The dipole moment μ_y of chlorocarbene from energy bounds alone

Chlorocarbene, HCCl, lies in the yz plane, with z pointing from C to Cl and H on the +y side. It has C–H = 1.12 Å, C–Cl = 1.71 Å and ∠HCCl = 102°. Ĥ is the Coulomb Hamiltonian of 12 electrons (12 more are frozen) in 9 orbitals: 6a′² 7a′² 8a′² 9a′² 2a″² 10a′² of Hartree–Fock (RHF) in cc-pVDZ, and the 3 virtual combinations closest to the STO-3G space. Its rounded integrals define a finite-basis problem, not the continuum one. Energies are in mEh, with totals counted from E(RHF) = −497.827 Eh. The Fock levels are 6a′ −1174 (76% on Cl), 7a′ −846 (46% on C), 8a′ −602 (48% on Cl), 9a′ −515 (70% on Cl), 2a″ −508 (91% on Cl), 10a′ −386 (60% on C), 3a″ 135 (91% on C), 11a′ 370 (61% on C) and 12a′ 564 (53% on H). Percentages are uncertified weights of orbitals on atoms and, below, of vectors in excitations i → a of the RHF determinant (only the largest are listed).

ψ is the lowest of 1316 ¹A′ states (in Cs), and A is the dipole moment μ_y, Σqy over all charges q, about the centre of nuclear charge (in D). Operators are projected on these states. Enclose ⟨A⟩ in ψ from the concavity of the lowest energy of Ĥ + λA, using a sharp floor under the second level and these trial states, found anew at each λ in fixed orbitals: configuration interaction truncated by excitation rank. Bounds are rounded outwards. Widths are taken from the printed bounds; other table entries, intermediate steps and diagnostics use unrounded values.

As exceptions, the worked example's bounds on ⟨A⟩, its δ, each λ* and ratios quoted in the text come from the printed numbers. The Ritz bound U is rounded up, and Temple's L down.

Shell by shell, RHF gives 2.629 (frozen electrons) + 2×0.024 (6a′) − 2×1.235 (7a′) − 2×0.783 (8a′) + 2×0.572 (9a′) + 2×0.198 (2a″) + 2×0.719 (10a′) ≈ 1.62. A's spectrum lies between A₋ = −14.9 and A₊ = 14.6. With ψ as a trial state, the lowest ¹A′ level of Ĥ + λ(A − 1.6) obeys E₀(λ) ≤ E₀(0) + λ(⟨A⟩ − 1.6). So ⟨A⟩ is enclosed by a Ritz bound U ≥ E₀(0) and Temple's L = E − σ²/(β − E) ≤ E₀(±λ), where E and σ are a trial state's mean energy and spread. β is the second level (at λ = 0, 63% 10a′² → 3a″²) rounded down, and is proved by an untimed Cholesky factorization after lifting the lowest state. λ is in mEh per D.

CISDT (396 functions) has U = −64.3. At λ = 20, L = −73.67 − 70.605²/(186 + 73.67) ≈ −92.9, so ⟨A⟩ ≥ 1.6 + (−92.9 + 64.3)/20 ≈ 0.1. At λ = −50, L = −93.18 − 61.969²/(221 + 93.18) ≈ −105.5, so ⟨A⟩ ≤ 1.6 + (−64.3 + 105.5)/50 ≈ 2.5.
λ | E | σ | β | L | ⟨A⟩
−200 | −516.7 | 106 | −478 | −806.0 | ≤ 5.4
−100 | −182.8 | 56.2 | 107 | −193.7 | ≤ 2.9
−50 | −93.2 | 62.0 | 221 | −105.5 | ≤ 2.5
−20 | −67.7 | 66.9 | 235 | −82.5 | ≤ 2.6
−10 | −64.6 | 68.2 | 232 | −80.3 | ≤ 3.2
0 | −64.4 | 69.3 | 222 | −81.2 | –
5 | −65.5 | 69.7 | 215 | −82.8 | ≥ −2.1
10 | −67.4 | 70.1 | 207 | −85.3 | ≥ −0.5
20 | −73.7 | 70.6 | 186 | −92.9 | ≥ 0.1
50 | −115.3 | 71.4 | 102 | −138.8 | ≥ 0.1
100 | −276.3 | 83.5 | −108 | −317.8 | ≥ −1.0

Summed over excited states, the uncertified curvature −E₀″(0) is χ = 2×1.73²/602 (75% 10a′ → 12a′) + 2×1.05²/795 (22% 7a′ → 11a′) + 2×1.84²/858 (49% 8a′ → 12a′) + 2×1.19²/1021 (47% 7a′ → 12a′) + … ≈ 0.0313. If the uncertainty δ = U − L(0) = 16.9 and χ stayed constant, ±λ would give a width of 2δ/λ + χλ, which is least, 2.1, at λ* = √(33.8/0.0313) ≈ 33. Of the actual 2.4, rounding aside, about 48% comes from the errors of L, 46% from curvature and the rest from the error of U.

For each trial space, trying round λ in a range set by λ*, the excitation gap and A's spread, and with the width in units of 0.167, the distance from RHF's 1.620 to the uncertified true 1.453:
trial | dimension | ms each | δ | λ* | best λ tried | lower | upper | width
RHF | 1 | <0.1 | 410 | 160 | ±50 | A₋ | 13 | 170
CISD | 106 | 1 | 31 | 45 | 20, −50 | −1.0 | 2.8 | 23
CISDT | 396 | 10 | 17 | 33 | 20, −50 | 0.1 | 2.5 | 14
CISDTQ | 891 | 83 | 0.84 | 7.3 | ±10 | 1.19 | 1.69 | 3.0
CISDTQ5 | 1216 | 220 | 0.14 | 3.0 | ±2 | 1.35 | 1.56 | 1.3

From CISDT to CISDTQ5, δ shrinks 120-fold and the width 11-fold. The RHF value, 1.6195, is first excluded by CISDTQ5, and that proves that correlation in this space lowers ⟨A⟩ by 0.05 to 0.27 D. ⟨A⟩ is positive, as CISDT is the first to prove. Of the uncertified shift, −0.167, changes of occupation (chiefly 2a″ −0.022, 10a′ −0.036, 3a″ +0.063, 11a′ +0.034 and 12a′ +0.025) supply −0.058. The other −0.109 is off-diagonal, A_pq times the density matrix, with its largest terms from 10a′–12a′ (2×1.50×(−0.0219) ≈ −0.066), 7a′–10a′ (2×2.03×(−0.00686) ≈ −0.028) and 8a′–12a′ (2×1.94×(−0.00706) ≈ −0.027).

Varying ∠HCCl, with new orbitals but λ kept near its best value above, CISDTQ5 gives:
∠HCCl | RHF value | β − U | δ | λ | lower | upper
90° | 1.54 | 298 | 0.14 | ±2 | 1.26 | 1.48
102° | 1.62 | 288 | 0.14 | ±2 | 1.35 | 1.56
120° | 1.68 | 247 | 0.16 | ±5 | 1.41 | 1.61
140° | 1.6 | 189 | 0.22 | ±5 | 1.36 | 1.53
160° | 1.11 | 128 | 0.34 | ±10 | 0.98 | 1.16